Covering a molecule with small reduced density matrices: one C–C π bond and two C–H σ bonds of vinyl fluoride with its H4–C1–C2–F dihedral at 100°

Vinyl fluoride (C₂H₃F, SMILES C=CF, with its heavy atoms numbered from the left), turned about its C1–C2 bond so that the dihedral H4–C1–C2–F is 100° (from 180°). Bond lengths in Å: C1–C2 1.31; C1–H4 1.07; C2–H6 1.08. We keep 6 electrons in 6 localized RHF/6-31G orbitals, and freeze the other 18. Filled in the mean field: 1 = σ(C2–H6), 2 = σ(C1–H4), 3 = π(C1–C2). Empty: 4 = π*(C1–C2), 5 = σ*(C2–H6), 6 = σ*(C1–H4).

H = Σ h_pq E_pq + ½ Σ (pq|rs)(E_pq E_rs − δ_qr E_ps), where E_pq = a_p†a_q + b_p†b_q, and a and b annihilate up and down electrons. Our bounds are for this finite model, defined by these rounded integrals, with h_pq = h_qp, (pq|rs) = (qp|rs) = (rs|pq) and all others zero. Repulsion integrals under 10 were replaced by their mean field. All energies are in millihartree.
h11 = −2645, h22 = −2616, h33 = −2276, h44 = −1997, h55 = −1689, h66 = −1699, h12 = −1, h13 = 54, h14 = −15, h15 = −212, h23 = −25, h24 = −7, h26 = −205, h34 = −9, h35 = −1, h45 = 17, h46 = 97, h56 = −26
(11|11) = 710, (11|22) = 240, (11|33) = 349, (11|44) = 428, (11|55) = 651, (11|66) = 232, (22|22) = 673, (22|33) = 405, (22|44) = 363, (22|55) = 238, (22|66) = 636, (33|33) = 454, (33|44) = 445, (33|55) = 341, (33|66) = 396, (44|44) = 513, (44|55) = 418, (44|66) = 356, (55|55) = 647, (55|66) = 231, (66|66) = 651
(13|13) = 17, (14|14) = 31, (15|15) = 161, (23|23) = 27, (24|24) = 21, (26|26) = 156, (34|34) = 121, (35|35) = 13, (36|36) = 16, (45|45) = 25, (46|46) = 13
(11|14) = 15, (11|15) = 18, (11|24) = −17, (11|26) = 31, (11|34) = −108, (11|35) = −19, (11|45) = −10, (22|15) = 32, (22|23) = −11, (22|24) = 30, (22|34) = 97, (22|35) = 19, (22|45) = 21, (33|13) = −12, (33|15) = 64, (33|26) = 80, (33|34) = 29, (33|45) = 18, (44|15) = 101, (44|23) = 11, (44|26) = 71, (44|34) = −45, (44|46) = 11, (55|14) = 12, (55|24) = −15, (55|26) = 32, (55|34) = −100, (55|35) = −20, (55|45) = −10, (66|15) = 31, (66|24) = 27, (66|26) = −19, (66|34) = 97, (66|35) = 19, (66|45) = 21
(13|14) = −20, (13|45) = −17, (14|35) = −15, (14|45) = 23, (15|34) = −38, (23|24) = 18, (23|34) = −11, (23|36) = 17, (23|46) = 14, (24|34) = 12, (24|36) = 13, (24|46) = 13, (26|34) = 33, (34|35) = 12, (34|45) = 17, (35|45) = −11, (36|46) = 13

We want to raise a lower bound on the energy E of the lowest singlet by treating small clusters of orbitals exactly. Which clusters should they be, and how much does it matter that they agree where they overlap? The variational 2-RDM (two-electron reduced density matrix) lower bound, or bootstrap, is a semidefinite program. Its unknowns are the one- and two-body moments (expectation values), and it minimizes ⟨H⟩ under conditions that the true state meets. The moments that it finds, the minimizer, need not be those of any state. They can be taken real, and averaged over spin rotations. We start with the sum rules ⟨N⟩ = 6, ⟨E_pq N⟩ = 6⟨E_pq⟩ and ⟨S²⟩ = 0, and with ⟨O†O⟩ ≥ 0 for every O that removes two electrons (the P condition), adds two (Q) or moves one (G). At each step we try several further conditions, and keep the cheapest that gains at least nine tenths as much as the best.

For orbital 1, say, n1 = E11, m1 = 2 − n1, S1 is its spin, and z1, s1 and d1 project on zero, single and double occupation. A configuration lists the number of electrons in each orbital. The upper bound comes from a truncated configuration-interaction (CI) trial state, here multireference CISD (up to two electrons moved from 222000 or 220200), at −9402.866. Its main configurations, with their weights rounded down, are 222000 95.1%, 220200 2.6%, 022020 0.72%, 202002 0.71%, 121110 0.22%, 211101 0.15%. We build several such states with the help of full CI, which is affordable here, and pick one with a small error. Full CI also guides the search, by showing how much is left to gain. Numbers are computed in floating point unless they are called proved. Proved bounds are rounded outwards. Unproved energies and gains can be off by 1 in their last digit, as we round them so that they add up. Working uses the printed numbers, an expectation value given without working uses the unrounded moments, and a 0 may be a small number rounded.

Step 1. P, Q and G give −9406.942, which leaves a gap of 4.076. We show a few of the moments, rounded, in units of 10⁻⁴. We mostly pick ones that differ a lot from the trial state's, or that a test below depends on.
moment | meaning | trial state | minimizer
z1 | σ(C2–H6) empty | 77 | 96
m1m3 | holes in σ(C2–H6) times holes in π(C1–C2) | 36 | 120
m1n4 | holes in σ(C2–H6) times electrons in π*(C1–C2) | 49 | 139
m2n5 | holes in σ(C1–H4) times electrons in σ*(C2–H6) | 0 | 62
S1·S4 | spin correlation of σ(C2–H6) and π*(C1–C2) | 4 | 8
E51² | a pair from σ(C2–H6) to σ*(C2–H6) | −1705 | −1850
E62² | a pair from σ(C1–H4) to σ*(C1–H4) | −1703 | −1821
Against the trial state, the minimizer changes the terms of H that move no electrons by +5.85. Among the others, it saves most on moving a pair from σ(C2–H6) to σ*(C2–H6) (−2.33), then a pair from σ(C1–H4) to σ*(C1–H4) (−1.84), then a pair from π(C1–C2) to π*(C1–C2) (−1.46).
With K = n4 + n5 + n6 electrons excited, ⟨K(K − 1)⟩/⟨K⟩ would be 1 for double excitations alone. It is 1.02 in the trial state and 1.40 in the minimizer, whose excitations come in larger bunches.

Erdahl's T1 condition is ⟨O†O + OO†⟩ ≥ 0 for any sum O of products of three annihilators. The three-body terms cancel. T2 is like T1, but for products of a creator followed by two annihilators. The negative eigenvalues of the whole T1 matrix, over spin orbitals, add up to −730 in those units, with most weight on products of the orbitals 145 (15%), 236 (14%), 134 (8%) and 346 (6%). Those of T2 add up to −3518, led by 3†15 (5%), 4†34 (4%), 4†26 (4%) and 5†34 (4%).

To find the numbered tests, we scan thousands of simple inequalities at the minimizer, and pick a few that it breaks, favouring short ones with a large estimated gain.

(1) W = S1·S3 − S1·S4 vanishes unless σ(C2–H6) has an unpaired electron. If only orbital 3 has one too, W ≥ −¾, and if only 4 has, W ≥ −¼. If both have, W is 0 in the quartet and ±½√3 in the doublets. So, rounding down, W ≥ −⅞ s1.
⟨⅞ s1 + S1·S3 − S1·S4⟩ = ⅞(13) + (−13) − 8 ≈ −9.6, which is impossible. The trial state gives 1.3.

(2) The spin of π*(C1–C2) can couple to σ(C2–H6) only while that holds one electron, and S1·S4 is −¾ in a singlet and ¼ in a triplet. So S1·S4 ≤ ¼ s1.
⟨¼ s1 − S1·S4⟩ = ¼(13) − 8 = −4.75, which is impossible. The trial state gives 2.9.

We can ask that a few orbitals have a positive reduced density matrix, with only the electron numbers and spins that the other orbitals can complete. Its higher moments are new unknowns, shared with any other condition on those orbitals.
A condition's cost is its number of Lagrange multipliers: one for an equation or inequality, and r(r + 1)/2 for each spin block with r rows, which makes 2034 for P, Q and G. Its least eigenvalue is that of its matrix at the current minimizer, in the moments' units, with a row for each distinct product of operators. Its gain is the rise in the bound when we add it and solve again. A density matrix has a row for each allowed state. Higher moments are chosen to make the least eigenvalue as large as possible, even where kept conditions share them.
We rank the small sets of orbitals by an estimate of their gain, and try the leading ones and a few others.
condition | cost | least eigenvalue | gain
density matrix of {1,4} | 15 | −3.0 | 0.101
density matrix of {1,3,4} | 105 | −0.91 | 0.346
density matrix of {1,3,5} | 105 | −1.4 | 0.813
density matrix of {1,4,5} | 105 | −1.3 | 1.060
density matrix of {3,4,5} | 105 | −1.5 | 0.420
We keep the density matrix of {1,4,5}, and the gap falls to 3.016.

T2′ extends T2 by letting each of its two squares add its own single annihilators, on any of the same orbitals, to O. Braces limit O to some orbitals. Doublet or quartet limits O to that spin. Occupation probabilities are only the diagonal of a density matrix: each pattern of up and down electrons on the orbitals gets a nonnegative probability. Three-positivity is ⟨O†O⟩ ≥ 0 for every O with terms of degree one and three, with the three-body moments as new unknowns.
How much of that density matrix was needed? Each of these follows from it, and is tried in its place.
condition | cost | least eigenvalue | gain | part of its gain
occupation probabilities of {1,4,5} | 36 | −0.59 | 0.120 | 11%
T1 on {1,4,5} | 37 | −14 | 0.375 | 35%
quartet T2 on {1,4,5} | 45 | −13 | 0.283 | 27%
density matrices of {1,4}, {1,5} and {4,5} | 45 | −3.0 | 0.189 | 18%
T2′ on {1,4,5} | 606 | −18 | 0.604 | 57%
T1 on {1,4,5} plus T2′ on {1,4,5} | 643 | – | 0.695 | 66%
three-positivity on {1,4,5} | 1094 | −13 | 1.060 | 100%

Step 2.
moment | meaning | trial state | minimizer
d6 | σ*(C1–H4) doubly occupied | 75 | 91
z2 | σ(C1–H4) empty | 76 | 90
m1n6 | holes in σ(C2–H6) times electrons in σ*(C1–H4) | 0 | 53
n5n6 | electrons in σ*(C2–H6) times electrons in σ*(C1–H4) | 0 | 61
E62² | a pair from σ(C1–H4) to σ*(C1–H4) | −1703 | −1827
⟨K(K − 1)⟩/⟨K⟩ is 1.31, against 1.02 in the trial state.

(3) An odd number of electrons in π*(C1–C2) leaves a net spin. With Y = n4 − 1 and T = S4 + 2 S6, Y + 2Tz is odd, so its square is at least 1, and averaging over rotations gives 3Y² + 4T² ≥ 3.
⟨Y²⟩ = ⟨1 − n4 + 2 d4⟩ = 10000 − 664 + 2(302) = 9940
⟨T²⟩ = ⟨¾ s4 + 3 s6 + 4 S4·S6⟩ = ¾(59) + 3(17) + 4(−16) ≈ 31
⟨3Y² + 4T² − 3⟩ = 3(9940) + 4(31) − 30000 = −56, which is impossible. The trial state gives 20.6.

(4) The spin of σ(C1–H4) can't pair fully with π(C1–C2) and σ*(C2–H6) at once. They have spin j ≤ 1, and its product with a spin ½ is at least −(j + 1)/2. So S2·(S3 + S5) ≥ −s2.
⟨s2 + S2·S3 + S2·S5⟩ = 6 + (−6) + (−4) = −4, which is impossible. The trial state gives 5.3.

An independent density matrix keeps its higher moments to itself, which matters only if it has two or more orbitals in common with another.
condition | cost | least eigenvalue | gain if independent | gain
density matrix of {4,6} | 15 | −1.1 | – | 0.055
density matrix of {1,3,4} | 105 | −0.43 | 0.069 | 0.099
density matrix of {1,3,5} | 105 | −0.46 | 0.073 | 0.104
density matrix of {2,3,4} | 105 | −1.4 | – | 0.376
density matrix of {2,3,5} | 105 | −0.95 | – | 0.136
density matrix of {2,3,6} | 105 | −1.0 | – | 0.562
density matrix of {2,4,6} | 105 | −0.89 | – | 0.624
density matrix of {3,4,5} | 105 | −0.23 | 0.038 | 0.067
We keep the density matrix of {2,4,6}, and the gap falls to 2.392.

Step 3.
moment | meaning | trial state | minimizer
m2n5 | holes in σ(C1–H4) times electrons in σ*(C2–H6) | 0 | 66
m3n6 | holes in π(C1–C2) times electrons in σ*(C1–H4) | 45 | 127
n5n6 | electrons in σ*(C2–H6) times electrons in σ*(C1–H4) | 0 | 82
E51² | a pair from σ(C2–H6) to σ*(C2–H6) | −1705 | −1803
E62² | a pair from σ(C1–H4) to σ*(C1–H4) | −1703 | −1805
⟨K(K − 1)⟩/⟨K⟩ is 1.34, against 1.02 in the trial state.

The negative eigenvalues of T1 add up to −683, led by 346 (12%), 345 (10%), 236 (10%) and 135 (10%). Those of T2 add up to −2893, led by 3†34 (4%), 2†34 (3%), 1†34 (3%) and 4†34 (3%).

condition | cost | least eigenvalue | gain if independent | gain
density matrix of {2,3,4} | 105 | −1.3 | 0.206 | 0.226
density matrix of {2,3,5} | 105 | −1.1 | – | 0.060
density matrix of {2,3,6} | 105 | −0.83 | 0.259 | 0.282
density matrix of {3,4,6} | 105 | −0.09 | 0.004 | 0.007
We keep the density matrix of {2,3,6}, and the gap falls to 2.110.

Step 4.
moment | meaning | trial state | minimizer
m1n6 | holes in σ(C2–H6) times electrons in σ*(C1–H4) | 0 | 81
m2n5 | holes in σ(C1–H4) times electrons in σ*(C2–H6) | 0 | 67
n5n6 | electrons in σ*(C2–H6) times electrons in σ*(C1–H4) | 0 | 78
E43² | a pair from π(C1–C2) to π*(C1–C2) | −3227 | −3349
E51² | a pair from σ(C2–H6) to σ*(C2–H6) | −1705 | −1803
Against the trial state, the minimizer changes the terms of H that move no electrons by +5.60. Among the others, it saves most on moving a pair from σ(C2–H6) to σ*(C2–H6) (−1.58), then a pair from π(C1–C2) to π*(C1–C2) (−1.47), then a pair from σ(C1–H4) to σ*(C1–H4) (−1.33).
⟨K(K − 1)⟩/⟨K⟩ is 1.33, against 1.02 in the trial state.

condition | cost | least eigenvalue | gain if independent | gain
density matrix of {1,3,4} | 105 | −0.47 | 0.055 | 0.095
density matrix of {1,3,5} | 105 | −0.69 | 0.129 | 0.165
density matrix of {1,3,6} | 105 | −1.1 | 0.020 | 0.021
density matrix of {2,3,4} | 105 | −0.31 | 0.056 | 0.075
density matrix of {2,3,5} | 105 | −0.10 | 0.001 | 0.002
The last addition has cut the gain of the density matrix of {2,3,5} from 0.060 to 0.002. We keep the density matrix of {1,3,5}, and the gap falls to 1.945.

Step 5.
moment | meaning | trial state | minimizer
m1m2 | holes in σ(C2–H6) times holes in σ(C1–H4) | 0 | 52
m1n6 | holes in σ(C2–H6) times electrons in σ*(C1–H4) | 0 | 55
m2n5 | holes in σ(C1–H4) times electrons in σ*(C2–H6) | 0 | 53
E43² | a pair from π(C1–C2) to π*(C1–C2) | −3227 | −3341
E51² | a pair from σ(C2–H6) to σ*(C2–H6) | −1705 | −1795
⟨K(K − 1)⟩/⟨K⟩ is 1.28, against 1.02 in the trial state.

The negative eigenvalues of T1 add up to −526, led by 145 (10%), 236 (10%), 135 (9%) and 345 (8%). Those of T2 add up to −2225, led by 4†34 (4%), 3†34 (3%), 4†26 (3%) and 5†45 (3%).

condition | cost | least eigenvalue | gain if independent | gain
density matrix of {1,3,4} | 105 | −0.21 | 0.019 | 0.032
density matrix of {2,3,4} | 105 | −0.36 | 0.070 | 0.118
density matrix of {3,4,5} | 105 | −0.30 | 0.050 | 0.069
density matrix of {3,4,6} | 105 | −0.10 | 0.008 | 0.026
density matrix of {4,5,6} | 105 | −0.54 | 0.016 | 0.056
The last addition has raised the gain of the density matrix of {2,3,4} from 0.075 to 0.118. We keep the density matrix of {2,3,4}, and the gap falls to 1.827.

These five additions cost 525. Leaving out each addition in turn would lose 0.467, 0.372, 0.145, 0.208 and 0.118. For comparison, P, Q and G would leave 1.621 with the density matrices of all triples at a cost of 2100, or 0.741 with all of T1 at a cost of 2695, or 0.444 with all of T2′ at a cost of 30201.

For the conditions that we kept, the Lagrange multipliers write H as a constant plus terms with nonnegative expectation values (a sum-of-squares certificate, too long to print). Rounding them and the trial state, checking in exact arithmetic and rounding the result outwards proves −9404.693 ≤ E ≤ −9402.865.
Evaluating the certificate in the trial state shows where the remaining gap is, rounded so as to add up: 0.288 in P, 0.221 in Q, 0.635 in G, 0.267 in the density matrix of {1,4,5}, 0.132 in the density matrix of {2,4,6}, 0.097 in the density matrix of {2,3,6}, 0.141 in the density matrix of {1,3,5} and 0.046 in the density matrix of {2,3,4}. Full CI gives −9403.283, so 0.417 of the gap is the trial state's own error.